Is there a complete gap above band 1 of a rhombohedral lattice with space group R3̄?

An atom in the infinite continuum has H = −∇² + V with

V = −0.6 [cos(x + z) + cos(y − z) + cos(x − y − z)] + 0.2 [cos(2x − y + 3z) + cos(x − 2y − 3z) + cos(x + y − 3z)].

The coordinates are the phases bᵢ·r of the conventional cell's reciprocal basis, so ∇² = ∂x² + ∂x∂y + ∂y² + 0.25∂z², with energies in units of ħ²b₁²/2m. Reciprocal vectors G = (h, j, l) have integer entries with j + l − h divisible by 3, and |G|² = h² + hj + j² + 0.25l². Bound Δ = min E₂(k) − max E₁(k), over the whole Brillouin zone of the primitive cell. Γ is the point k = 0.

Bounds are rounded outwards (lower ones down, upper ones up), and squared distances are rounded up. Percentages and bounds on Δ come from the printed numbers, unless marked “before rounding” or “by slope”.

Term by term V ≥ −(0.6×3 + 0.2×3) = −2.4, and subdividing the cell proves V ≥ v = −1.7. Treated as separate oscillators (uncertified), the wells give no gap above band 1, to the digits shown.

well at (in units of π) | per primitive cell | V | curvatures κ | quanta √(2κ) | lowest level
(0, 0, 1/4) | 2 | −1.70 | 1.27, 1.27, 1.27 | 1.59, 1.59, 1.59 | 0.69

Symmetry and time reversal leave 1/6 of the zone, a polyhedron with corners (5/6, −5/12, 0), (5/12, 5/12, 0), (0, 0, 3/2), (0, 0, −3/2), (5/6, −1/6, −1/2), (2/3, 1/6, −1/2), (1/3, −1/6, 3/2), (1/3, −1/6, −3/2), (1/6, 1/6, 3/2) and (1/6, 1/6, −3/2), where |k|² ≤ 31/48. Plane waves up to a cutoff give upper bounds. On the rest H(k) ≥ d(G) = (|G| − |k|max)² − 1.7. If every d exceeds 0.8, subtracting Σ V|G⟩⟨G|V/(d − 0.8) over them (Schur) gives a lower matrix, whose levels below 0.8 are lower bounds at every k. Where a coarse search puts the edges, the two matrices give:

G² up to | waves | least d | E₁ at (0, 0, 3/2) | E₂ at (0, 0, 3/2)
4.25 | 27 | (√5 − 0.804)² − 1.7 ≈ 0.4 | ≤ −0.048, no lower bound | ≤ 0.275, no lower bound
7.25 | 69 | (√8 − 0.804)² − 1.7 ≈ 2.4 | [−0.0830, −0.0765] | [0.1823, 0.1908]
12 | 143 | (√13.25 − 0.804)² − 1.7 ≈ 6.3 | [−0.07913, −0.07842] | [0.18743, 0.18777]
19.25 | 281 | (√20 − 0.804)² − 1.7 ≈ 11.8 | [−0.078821, −0.078817] | [0.187551, 0.187561]

With 281 waves, the symmetry points and corners show that Δ ≤ 0.188 + 0.079 = 0.267:

k | levels for V = 0 | E₁ | E₂
Γ | 0, 5/4 (×6) | [−0.392, −0.391] | [0.717, 0.718]
(1/2, 0, 1/2) | 5/16 (×2) | [−0.277, −0.276] | [0.256, 0.257]
(0, 1/2, 1) | 1/2 (×2) | [−0.170, −0.169] | [0.221, 0.222]
(0, 0, 3/2) | 9/16 (×2) | [−0.079, −0.078] | [0.187, 0.188]
(5/6, −5/12, 0) | 25/48 (×3) | [−0.186, −0.185] | [0.240, 0.241]
(5/6, −1/6, −1/2) | 31/48 (×4) | [−0.125, −0.124] | [0.233, 0.234]

In between, use that H(k) − |k|² is affine in k. Cut the domain into eight cells and freeze the lowest state of each centre. Its energy is at least E₁ and convex in k, so the corners prove E₁ ≤ 0.237:

corners (worst 6 cells) | top Ritz value there
(5/6, −5/12, 0), (5/12, 5/12, 0), (0, 0, 3/2), (0, 0, −3/2) | 0.005, 0.005, 0.202, 0.237
(5/6, −5/12, 0), (5/12, 5/12, 0), (0, 0, 3/2), (1/6, 1/6, 3/2) | −0.019, −0.041, 0.133, 0.020
(5/6, −5/12, 0), (5/12, 5/12, 0), (2/3, 1/6, −1/2), (1/6, 1/6, −3/2) | 0.064, −0.064, −0.067, 0.127
(5/6, −5/12, 0), (5/6, −1/6, −1/2), (2/3, 1/6, −1/2), (1/6, 1/6, −3/2) | −0.006, −0.083, −0.036, 0.121
(5/6, −5/12, 0), (0, 0, −3/2), (1/3, −1/6, −3/2), (1/6, 1/6, −3/2) | 0.095, 0.043, −0.055, 0.025
(5/6, −5/12, 0), (5/12, 5/12, 0), (0, 0, −3/2), (1/6, 1/6, −3/2) | 0.082, 0.021, 0.088, 0.046

For E₂, cut the domain afresh, and in each cell add to the lower matrix a large multiple of the projector on the centre's lowest state. That has rank one, so the least eigenvalue μ is still at most E₂. For any point c, μ − |k − c|² is concave in k, so its least value at the corners bounds the whole cell. With rounded entries this gives E₂ ≥ −0.516:

corners (worst 6 cells) | μ there | c | squared distance to c | least difference
(5/6, −5/12, 0), (5/12, 5/12, 0), (0, 0, 3/2), (0, 0, −3/2) | 0.237, 0.237, 0.049, 0.047 | (0, 0, 0) | 0.521, 0.521, 0.563, 0.563 | −0.516
(5/6, −5/12, 0), (5/12, 5/12, 0), (0, 0, 3/2), (1/6, 1/6, 3/2) | 0.171, 0.176, 0.097, 0.116 | (0.33, 0, 0.71) | 0.344, 0.344, 0.265, 0.184 | −0.173
(5/6, −5/12, 0), (5/12, 5/12, 0), (0, 0, −3/2), (1/6, 1/6, −3/2) | 0.216, 0.210, 0.096, 0.116 | (0.31, 0, −0.74) | 0.367, 0.367, 0.241, 0.169 | −0.157
(5/6, −5/12, 0), (0, 0, 3/2), (1/3, −1/6, 3/2), (1/6, 1/6, 3/2) | 0.148, 0.136, 0.170, 0.159 | (0.41, −0.21, 0.76) | 0.279, 0.263, 0.142, 0.247 | −0.131
(5/6, −5/12, 0), (0, 0, −3/2), (1/3, −1/6, −3/2), (1/6, 1/6, −3/2) | 0.160, 0.139, 0.177, 0.174 | (0.41, −0.2, −0.76) | 0.279, 0.263, 0.142, 0.242 | −0.124
(5/6, −5/12, 0), (5/12, 5/12, 0), (2/3, 1/6, −1/2), (1/6, 1/6, −3/2) | 0.238, 0.230, 0.228, 0.114 | (0.43, 0.01, −0.76) | 0.318, 0.305, 0.135, 0.190 | −0.080

Conversely, E₁ ≥ −0.078821 at (0, 0, −3/2) and E₂ ≤ 0.187561 at (0, 0, 3/2), so Δ ≤ 0.266382. The slack is the distance to that, as a share of its size. Now bisect the worst cell repeatedly, each half keeping its parent's bound if that is better. Here the corner values and distances aren't rounded. For comparison, the last column uses only that √(E + 1.7) has slope at most 1 in k, with at least as many cells.

cells | max E₁ ≤ | min E₂ ≥ | Δ ≥ | slack | time | Δ ≥, by slope
8 + 8 | 0.237 | −0.514 | −0.751 | 382% | 0.5 s | −3.490
40 + 40 | 0.010 | 0.073 | 0.063 | 76% | 4.0 s | −1.750
200 + 200 | −0.071 | 0.181 | 0.252 | 5.4% | 21 s | −0.736
800 + 800 | −0.078813 | 0.187551 | 0.266364 | 0.0068% | 85 s | −0.267

So 0.266364 ≤ Δ ≤ 0.266382, and the gap is complete. Before rounding, the cutoff's uncertainty in the two levels behind the upper bound makes up 72% of this interval. Discarding the cells whose bounds rule them out puts the maximum within 0.032 of (0, 0, −3/2) and the minimum within 0.0091 of (0, 0, 3/2), up to symmetry.

The same proof at other depths gives:

V scaled by | max E₁ | min E₂ | Δ
0.25 | [0.523, 0.548] | [0.365, 0.366] | [−0.183, −0.157]
0.5 | [0.362, 0.378] | [0.372, 0.373] | [−0.006, 0.011]
0.75 | [0.154, 0.164] | [0.309, 0.328] | [0.145, 0.174]
1 | [−0.078821, −0.078813] | [0.187551, 0.187561] | [0.266364, 0.266382]

The gap opens between 0.25 and 0.75 times this depth.